A four-state model of the dipole moment μ_z of aminoborane, bounded by hand

Aminoborane, H₂BNH₂, has the twofold axis z pointing from B to N, and its two ends twisted by τ from the planar (yz) form. It has B–H = 1.21 Å, B–N = 1.39 Å, N–H′ = 1.01 Å, ∠HBN = 119°, ∠H′NB = 123° and τ = 0°. Take the Coulomb Hamiltonian Ĥ of 8 electrons (8 more are frozen) in 8 orbitals: 1b₂² 5a₁² 2b₂² 1b₁² of Hartree–Fock (RHF) in cc-pVDZ, and the lowest 4 of the 6 virtual combinations closest to the STO-3G space. A is the dipole moment μ_z, Σqz over all charges q, about the centre of nuclear charge (in D).

Keep only the RHF determinant Φ and the normalized parts 1b₁² → 2b₁² of ĤΦ, 1b₁ → 2b₁ of AΦ and 2b₂² → 7a₁² of ĤΦ. In that order, rounding defines a finite model. With rows separated by semicolons, the energy above Φ's, in 0.01 Eh, is
H = [0, 8, 0, 7; 8, 111, 20, 0; 0, 20, 49, 0; 7, 0, 0, 150],
and A = 1.91 + 0.1B, with
B = [0, 0, 32, 0; 0, 100, 32, 0; 32, 32, 50, 0; 0, 0, 0, 24].
Enclose ⟨B⟩ in the lowest eigenvector ψ of H, whose eigenvalue is E₀. Bounds are rounded outwards.

The bounds on s² and 2sΔ, and the second proof's energy U, are rounded up before they are used. Widths and the percentage come from the printed numbers.

Without its first row and column, H has Gershgorin discs that start at 111 − 20 = 91, 49 − 20 = 29 and 150. By interlacing, its second eigenvalue is at least β = 29. The discs of B give −32 ≤ B ≤ 132. A trial vector with mean energy U and variance σ² is within an angle of ψ whose sine s obeys s² ≤ σ²/(σ² + (β − U)²). If B has mean b and variance Δ² in it, splitting ψ along and across it gives b − 2sΔ − s²(b + 32) ≤ ⟨B⟩ ≤ b + 2sΔ + s²(132 − b).

Φ itself has U = b = 0, σ² = 8² + 7² = 113 and Δ² = 32² = 1024. So s² ≤ 113/(113 + 29²) ≈ 0.119, 2sΔ ≤ 22.1, and ⟨B⟩ lies in [−26, 38].

First-order perturbation theory gives (1, −8/111, 0/49, −7/150), and 20 times that rounds to v = (20, −1, 0, −1). Then v·v = 402, Hv = (−15, 49, −20, −10) and Bv = (0, −100, 608, −24), so U = −339/402 ≈ −0.84328, σ² = 3126/402 − U² ≈ 7.0650, b = 124/402 ≈ 0.308 and Δ² = 380240/402 − b² ≈ 945.8. So s² ≤ 7.0650/(7.0650 + 29.843²) ≈ 0.00788, 2sΔ ≤ 5.46, and ⟨B⟩ lies in [−6, 7].

Correcting each entry but the first by its residual over H_ii − U gives (20, −1 − 48.2/111.8, 20/49.8, −1 + 10.8/150.8), and 5 times that rounds to v = (100, −7, 2, −5). Then v·v = 10078, Hv = (−91, 63, −42, −50) and Bv = (64, −636, 3076, −120), so U = −9375/10078 ≈ −0.930244, σ² = 16514/10078 − U² ≈ 0.77326, b = 17604/10078 ≈ 1.747 and Δ² = 9884768/10078 − b² ≈ 977.8. So s² ≤ 0.77326/(0.77326 + 29.93²) ≈ 0.000863, 2sΔ ≤ 1.84, and ⟨B⟩ lies in [−0.2, 3.7].

A second proof needs no gap. If H + λB − L is positive, its mean in ψ gives λ⟨B⟩ ≥ L − E₀ ≥ L − U, with U = −0.93 from the last v. Each L is just under the lowest eigenvalue of H + λB, found numerically, at the best of 12 round λ of each sign. For λ = 0.02 and L = −0.9 that matrix is [0.9, 8, 0.64, 7; 8, 113.9, 20.64, 0; 0.64, 20.64, 50.9, 0; 7, 0, 0, 151.38]. Eliminating from the last row up, exactly but shown rounded, leaves [0.5763, 8, 0.64; 8, 113.9, 20.64; 0.64, 20.64, 50.9], then [0.5683, 7.7405; 7.7405, 105.5305], and finally 0.5683 − 7.7405²/105.5305 ≈ 0.0005. All pivots are positive, so ⟨B⟩ ≥ (−0.9 + 0.93)/0.02 = 1.5.

For λ = −0.02 and L = −1 that matrix is [1, 8, −0.64, 7; 8, 110, 19.36, 0; −0.64, 19.36, 49, 0; 7, 0, 0, 150.52]. Eliminating from the last row up, exactly but shown rounded, leaves [0.6745, 8, −0.64; 8, 110, 19.36; −0.64, 19.36, 49], then [0.6661, 8.2529; 8.2529, 102.3508], and finally 0.6661 − 8.2529²/102.3508 ≈ 0.0006. All pivots are positive, so ⟨B⟩ ≤ (−1 + 0.93)/(−0.02) = 3.5.

The second proof's interval is 1.9 times narrower than the first proof's best. Together they put ⟨B⟩ in [1.5, 3.5], and this model's ⟨A⟩ in [2.06, 2.26] D. Diagonalization (uncertified) gives E₀ = −0.940, a second eigenvalue of 43.2 against β = 29, and ⟨B⟩ = 2.490, of whose size the width is 80%. With all ¹A₁ states of these orbitals, ⟨A⟩ would be 2.09; the bounds cover neither the truncation nor the rounding.